Local energies for the Bose–Hubbard model on the complete bipartite graph of 2 + 3 sites

The bonds ⟨ij⟩ are 1–3, 1–4, 1–5, 2–3, 2–4, 2–5. N bosons have H = −Σ t(bᵢ†bⱼ + bⱼ†bᵢ) + Σ U nᵢ(nᵢ − 1)/2. Enclose the lowest eigenvalue E₀ for
  (a) N = 3; t = 1; U = 1
  (b) N = 3; t = 3; U = 3 on sites 1, 2 and 1 elsewhere
  (c) N = 3; t = 1; U = 20

Bounds are rounded outwards (lower ones down, upper ones up). Percentages come from the rounded numbers as printed.

(a) Use the symmetric wavefunction ψ of the N positions, labelled by the sites' occupations. A hop from a site with n bosons then carries a factor n. No off-diagonal element is positive, so by Perron–Frobenius some ground state is nonnegative and has every symmetry. Up to the site permutations (3 4 5), (1 2) and (3 4), the amplitudes (with their weights) are ψ₁ on 30000 (2), ψ₂ on 21000 (6), ψ₃ on 20100 (18), ψ₄ on 11100 (18), ψ₅ on 10200 (18), ψ₆ on 10110 (36), ψ₇ on 00300 (3), ψ₈ on 00210 (18), ψ₉ on 00111 (6). The weight w counts the configurations that share an amplitude, times N!/Π nᵢ!. H is symmetric for the squared norm Σ wψ², and ⟨H⟩ = Σ wψ(Hψ)/Σ wψ². On the amplitudes, H acts as
  (Hψ)₁ = 3ψ₁ − 9ψ₃
  (Hψ)₂ = ψ₂ − 3ψ₃ − 6ψ₄
  (Hψ)₃ = −ψ₁ − ψ₂ + ψ₃ − 2ψ₅ − 4ψ₆
  (Hψ)₄ = −2ψ₂ − 2ψ₅ − 4ψ₆
  (Hψ)₅ = −2ψ₃ − 2ψ₄ + ψ₅ − ψ₇ − 2ψ₈
  (Hψ)₆ = −2ψ₃ − 2ψ₄ − 2ψ₈ − ψ₉
  (Hψ)₇ = −6ψ₅ + 3ψ₇
  (Hψ)₈ = −2ψ₅ − 4ψ₆ + ψ₈
  (Hψ)₉ = −6ψ₆
The row sums are −6, −8, −7, −8, −6, −7, −3, −5, −6, so E₀ ≥ −8 (Gershgorin).

For any positive ψ, the lowest level is a weighted average of the entry-by-entry ratios Hψ/ψ, as the overlap of ψ with that nonnegative ground state shows. So the least ratio is a lower bound (Barta), while ⟨H⟩ is an upper bound. ψ = (4, 5, 4, 5, 4, 4, 3, 3, 4) gives Hψ = (−24, −37, −29, −34, −23, −28, −15, −21, −24), with ratios −6, −7.4, −7.25, −6.8, −5.75, −7, −5, −7, −6. The least gives E₀ ≥ −37/5 = −7.4, and ⟨H⟩ = (−192 − 1110 − 2088 − 3060 − 1656 − 4032 − 135 − 1134 − 576)/(32 + 150 + 288 + 450 + 288 + 576 + 27 + 162 + 96) ≤ −6.7583.

ψ = (11, 16, 12, 15, 10, 12, 7, 9, 11) gives Hψ = (−75, −110, −83, −100, −69, −83, −39, −59, −72), with ratios of about −6.82, −6.875, −6.92, −6.67, −6.9, −6.92, −5.57, −6.56, −6.55. The least gives E₀ ≥ −83/12 ≥ −6.9167, and ⟨H⟩ = (−1650 − 10560 − 17928 − 27000 − 12420 − 35856 − 819 − 9558 − 4752)/(242 + 1536 + 2592 + 4050 + 1800 + 5184 + 147 + 1458 + 726) ≤ −6.7968.

Hence −6.9167 ≤ E₀ ≤ −6.7968, a gap of 1.8% of the trial energy's depth below the best unsymmetrized configuration (at 0). Numerically (uncertified) E₀ ≈ −6.8002, so the lower bound has 97% of the slack.

(b) Now
  (Hψ)₁ = 9ψ₁ − 27ψ₃
  (Hψ)₂ = 3ψ₂ − 9ψ₃ − 18ψ₄
  (Hψ)₃ = −3ψ₁ − 3ψ₂ + 3ψ₃ − 6ψ₅ − 12ψ₆
  (Hψ)₄ = −6ψ₂ − 6ψ₅ − 12ψ₆
  (Hψ)₅ = −6ψ₃ − 6ψ₄ + ψ₅ − 3ψ₇ − 6ψ₈
  (Hψ)₆ = −6ψ₃ − 6ψ₄ − 6ψ₈ − 3ψ₉
  (Hψ)₇ = −18ψ₅ + 3ψ₇
  (Hψ)₈ = −6ψ₅ − 12ψ₆ + ψ₈
  (Hψ)₉ = −18ψ₆
The row sums are −18, −24, −21, −24, −20, −21, −15, −17, −18, so E₀ ≥ −24.

ψ = (4, 5, 4, 5, 4, 4, 3, 4, 4) gives Hψ = (−72, −111, −87, −102, −83, −90, −63, −68, −72), with ratios −18, −22.2, −21.75, −20.4, −20.75, −22.5, −21, −17, −18. The least gives E₀ ≥ −45/2 = −22.5, and ⟨H⟩ = (−576 − 3330 − 6264 − 9180 − 5976 − 12960 − 567 − 4896 − 1728)/(32 + 150 + 288 + 450 + 288 + 576 + 27 + 288 + 96) ≤ −20.7184.

ψ = (14, 19, 15, 18, 14, 15, 11, 12, 13) gives Hψ = (−279, −402, −318, −378, −289, −309, −219, −252, −270), with ratios of about −19.93, −21.16, −21.2, −21, −20.64, −20.6, −19.91, −21, −20.77. The least gives E₀ ≥ −106/5 = −21.2, and ⟨H⟩ = (−7812 − 45828 − 85860 − 122472 − 72828 − 166860 − 7227 − 54432 − 21060)/(392 + 2166 + 4050 + 5832 + 3528 + 8100 + 363 + 2592 + 1014) ≤ −20.8431.

Hence −21.2 ≤ E₀ ≤ −20.8431, a gap of 1.7% of the trial energy's depth below the best unsymmetrized configuration (at 0). Numerically E₀ ≈ −20.8461, so the lower bound has over 99% of the slack.

(c) Now
  (Hψ)₁ = 60ψ₁ − 9ψ₃
  (Hψ)₂ = 20ψ₂ − 3ψ₃ − 6ψ₄
  (Hψ)₃ = −ψ₁ − ψ₂ + 20ψ₃ − 2ψ₅ − 4ψ₆
  (Hψ)₄ = −2ψ₂ − 2ψ₅ − 4ψ₆
  (Hψ)₅ = −2ψ₃ − 2ψ₄ + 20ψ₅ − ψ₇ − 2ψ₈
  (Hψ)₆ = −2ψ₃ − 2ψ₄ − 2ψ₈ − ψ₉
  (Hψ)₇ = −6ψ₅ + 60ψ₇
  (Hψ)₈ = −2ψ₅ − 4ψ₆ + 20ψ₈
  (Hψ)₉ = −6ψ₆
The row sums are 51, 11, 12, −8, 13, −7, 54, 14, −6, so E₀ ≥ −8.

ψ = (1, 2, 1, 5, 1, 4, 1, 1, 5) gives Hψ = (51, 7, −1, −22, 5, −19, 54, 2, −24), with ratios 51, 3.5, −1, −4.4, 5, −4.75, 54, 2, −4.8. The least gives E₀ ≥ −24/5 = −4.8, and ⟨H⟩ = (102 + 84 − 18 − 1980 + 90 − 2736 + 162 + 36 − 720)/(2 + 24 + 18 + 450 + 18 + 576 + 3 + 18 + 150) = −4980/1259 ≤ −3.9555.

ψ = (1, 5, 3, 16, 2, 14, 1, 3, 19) gives Hψ = (33, −5, −6, −70, −5, −63, 48, 0, −84), with ratios of about 33, −1, −2, −4.375, −2.5, −4.5, 48, 0, −4.42. The least gives E₀ ≥ −9/2 = −4.5, and ⟨H⟩ = (66 − 150 − 324 − 20160 − 180 − 31752 + 144 − 9576)/(2 + 150 + 162 + 4608 + 72 + 7056 + 3 + 162 + 2166) ≤ −4.3065.

Hence −4.5 ≤ E₀ ≤ −4.3065, a gap of 4.5% of the trial energy's depth below the best unsymmetrized configuration (at 0). Numerically E₀ ≈ −4.3384, so the lower bound has 84% of the slack.